Positive operators on three qubits: is AB + BA ≥ 0?

X, Y, Z are Pauli matrices, and a string is a product of them. Show that A and B are nonnegative, and decide whether AB + BA ≥ 0, as it would be for numbers.
  (a) A = 4 − Z₁Z₂ − 3Z₃; B = 5 + Z₁Z₂ − 2X₁X₃ − Z₁X₃
  (b) A = 5 + 3Z₁Z₂ − 2Z₃; B = 6 − Z₁Z₂ − 4X₁X₃ − 2Z₁X₃
  (c) A = 6 − 3Z₁Z₂ + 2Z₃; B = 6 − Z₁Z₂ − 2X₁X₃ − 4Z₁X₃
  (d) A = 2 + Z₁Z₂ − Z₃; B = 6 + 3Z₁Z₂ + 3X₁X₃ − Z₁X₃

Bounds are rounded outwards (lower ones down, upper ones up).

(a) A sum Σ aP of mutually anticommuting strings squares to Σ a², so it is at least −√(Σ a²). Splitting the terms into such groups,
  −Z₁Z₂ − 3Z₃ ≥ −4 (term by term)
and A ≥ 0. Likewise
  −2X₁X₃ − Z₁X₃ ≥ −√(4 + 1) = −√5
  Z₁Z₂ ≥ −1
and B ≥ 4 − √5 ≥ 1.76. If A and B commuted, that would settle it. But AB − BA = 4iY₁Z₂X₃ + 12iX₁Y₃ + 6iZ₁Y₃.

Anticommuting pairs drop out of the symmetric product: AB + BA = 38 + 2Z₂X₃ − 2Z₁Z₂ − 6Z₁Z₂Z₃ − 30Z₃ − 16X₁X₃ − 8Z₁X₃. The question is whether M = AB + BA = 38 + 2H is nonnegative, where H = Z₂X₃ − Z₁Z₂ − 3Z₁Z₂Z₃ − 15Z₃ − 8X₁X₃ − 4Z₁X₃.

Take the state (unnormalized, with Z = 1 on ↑):
  4|↑↑↑⟩ + |↓↑↓⟩ on sites 1, 2 and 3, with ⟨Z₃⟩ = ⟨Z₁Z₂⟩ = 15/17, ⟨X₁X₃⟩ = 8/17, ⟨Z₁X₃⟩ = ⟨Z₂X₃⟩ = 0, ⟨Z₁Z₂Z₃⟩ = 1
This gives ⟨H⟩ = −15/17 − 3 − 15·(15/17) − 8·(8/17) = −355/17 ≤ −20.8823. Then ⟨M⟩ = 38 + 2·(−355/17) = −64/17 ≤ −3.7647, so the inequality is false. M's least eigenvalue (uncertified) is about −4.296.

(b) Grouping the terms,
  3Z₁Z₂ − 2Z₃ ≥ −5 (term by term)
and A ≥ 0. Likewise
  −4X₁X₃ − 2Z₁X₃ ≥ −√(16 + 4) = −2√5
  −Z₁Z₂ ≥ −1
and B ≥ 5 − 2√5 ≥ 0.52. But AB − BA = −24iY₁Z₂X₃ + 16iX₁Y₃ + 8iZ₁Y₃.

Now AB + BA = 54 − 12Z₂X₃ + 26Z₁Z₂ + 4Z₁Z₂Z₃ − 24Z₃ − 40X₁X₃ − 20Z₁X₃. The question is whether M = AB + BA = 54 + 2H is nonnegative, where H = −6Z₂X₃ + 13Z₁Z₂ + 2Z₁Z₂Z₃ − 12Z₃ − 20X₁X₃ − 10Z₁X₃.

Take the state:
  |↑↑↑⟩ + 2|↑↑↓⟩ + 5|↓↑↑⟩ on sites 1, 2 and 3, with ⟨Z₃⟩ = 11/15, ⟨X₁X₃⟩ = 2/3, ⟨Z₁Z₂⟩ = −2/3, ⟨Z₁X₃⟩ = ⟨Z₂X₃⟩ = 2/15, ⟨Z₁Z₂Z₃⟩ = −14/15
This gives ⟨H⟩ = −6·(2/15) + 13·(−2/3) + 2·(−14/15) − 12·(11/15) − 20·(2/3) − 10·(2/15) = −174/5 = −34.8. Then ⟨M⟩ = 54 + 2·(−34.8) = −15.6, so the inequality is false. M's least eigenvalue is about −15.700.

(c) Grouping the terms,
  −3Z₁Z₂ + 2Z₃ ≥ −5 (term by term)
and A ≥ 1. Likewise
  −2X₁X₃ − 4Z₁X₃ ≥ −√(4 + 16) = −2√5
  −Z₁Z₂ ≥ −1
and B ≥ 5 − 2√5 ≥ 0.52. But AB − BA = 12iY₁Z₂X₃ − 8iX₁Y₃ − 16iZ₁Y₃.

Now AB + BA = 78 + 24Z₂X₃ − 48Z₁Z₂ − 4Z₁Z₂Z₃ + 24Z₃ − 24X₁X₃ − 48Z₁X₃. The question is whether M = AB + BA = 78 + 4H is nonnegative, where H = 6Z₂X₃ − 12Z₁Z₂ − Z₁Z₂Z₃ + 6Z₃ − 6X₁X₃ − 12Z₁X₃.

Take these blocks side by side:
  |↑↑⟩ − 3|↓↑⟩ + 7|↓↓⟩ on sites 1 and 3, with ⟨Z₁⟩ = −57/59, ⟨X₃⟩ = −42/59, ⟨Z₃⟩ = −39/59, ⟨X₁X₃⟩ = 14/59, ⟨Z₁X₃⟩ = 42/59, ⟨Z₁Z₃⟩ = 41/59
  |↓⟩ on site 2, with ⟨Z₂⟩ = −1
A term's mean is the product of its parts' means in the blocks. This gives ⟨H⟩ = 6·(−1)·(−42/59) − 12·(−57/59)·(−1) − (41/59)·(−1) + 6·(−39/59) − 6·(14/59) − 12·(42/59) = −1213/59 ≤ −20.5593. Then ⟨M⟩ = 78 + 4·(−1213/59) = −250/59 ≤ −4.2372, so the inequality is false. M's least eigenvalue is about −4.257.

(d) Grouping the terms,
  Z₁Z₂ − Z₃ ≥ −2 (term by term)
and A ≥ 0. Likewise
  3Z₁Z₂ + 3X₁X₃ ≥ −√(9 + 9) = −3√2
  −Z₁X₃ ≥ −1
and B ≥ 5 − 3√2 ≥ 0.75. But AB − BA = 6iY₁Z₂X₃ − 6iX₁Y₃ + 2iZ₁Y₃.

Now AB + BA = 30 − 2Z₂X₃ + 24Z₁Z₂ − 6Z₁Z₂Z₃ − 12Z₃ + 12X₁X₃ − 4Z₁X₃. The question is whether M = AB + BA = 30 + 2H is nonnegative, where H = −Z₂X₃ + 12Z₁Z₂ − 3Z₁Z₂Z₃ − 6Z₃ + 6X₁X₃ − 2Z₁X₃.

Take the state:
  6|↑↓↑⟩ + |↑↓↓⟩ − |↓↓↓⟩ on sites 1, 2 and 3, with ⟨Z₃⟩ = 17/19, ⟨X₁X₃⟩ = ⟨Z₂X₃⟩ = −6/19, ⟨Z₁Z₂⟩ = ⟨Z₁Z₂Z₃⟩ = −18/19, ⟨Z₁X₃⟩ = 6/19
This gives ⟨H⟩ = 6/19 + 12·(−18/19) − 3·(−18/19) − 6·(17/19) + 6·(−6/19) − 2·(6/19) = −306/19 ≤ −16.1052. Then ⟨M⟩ = 30 + 2·(−306/19) = −42/19 ≤ −2.2105, so the inequality is false. M's least eigenvalue is about −2.239.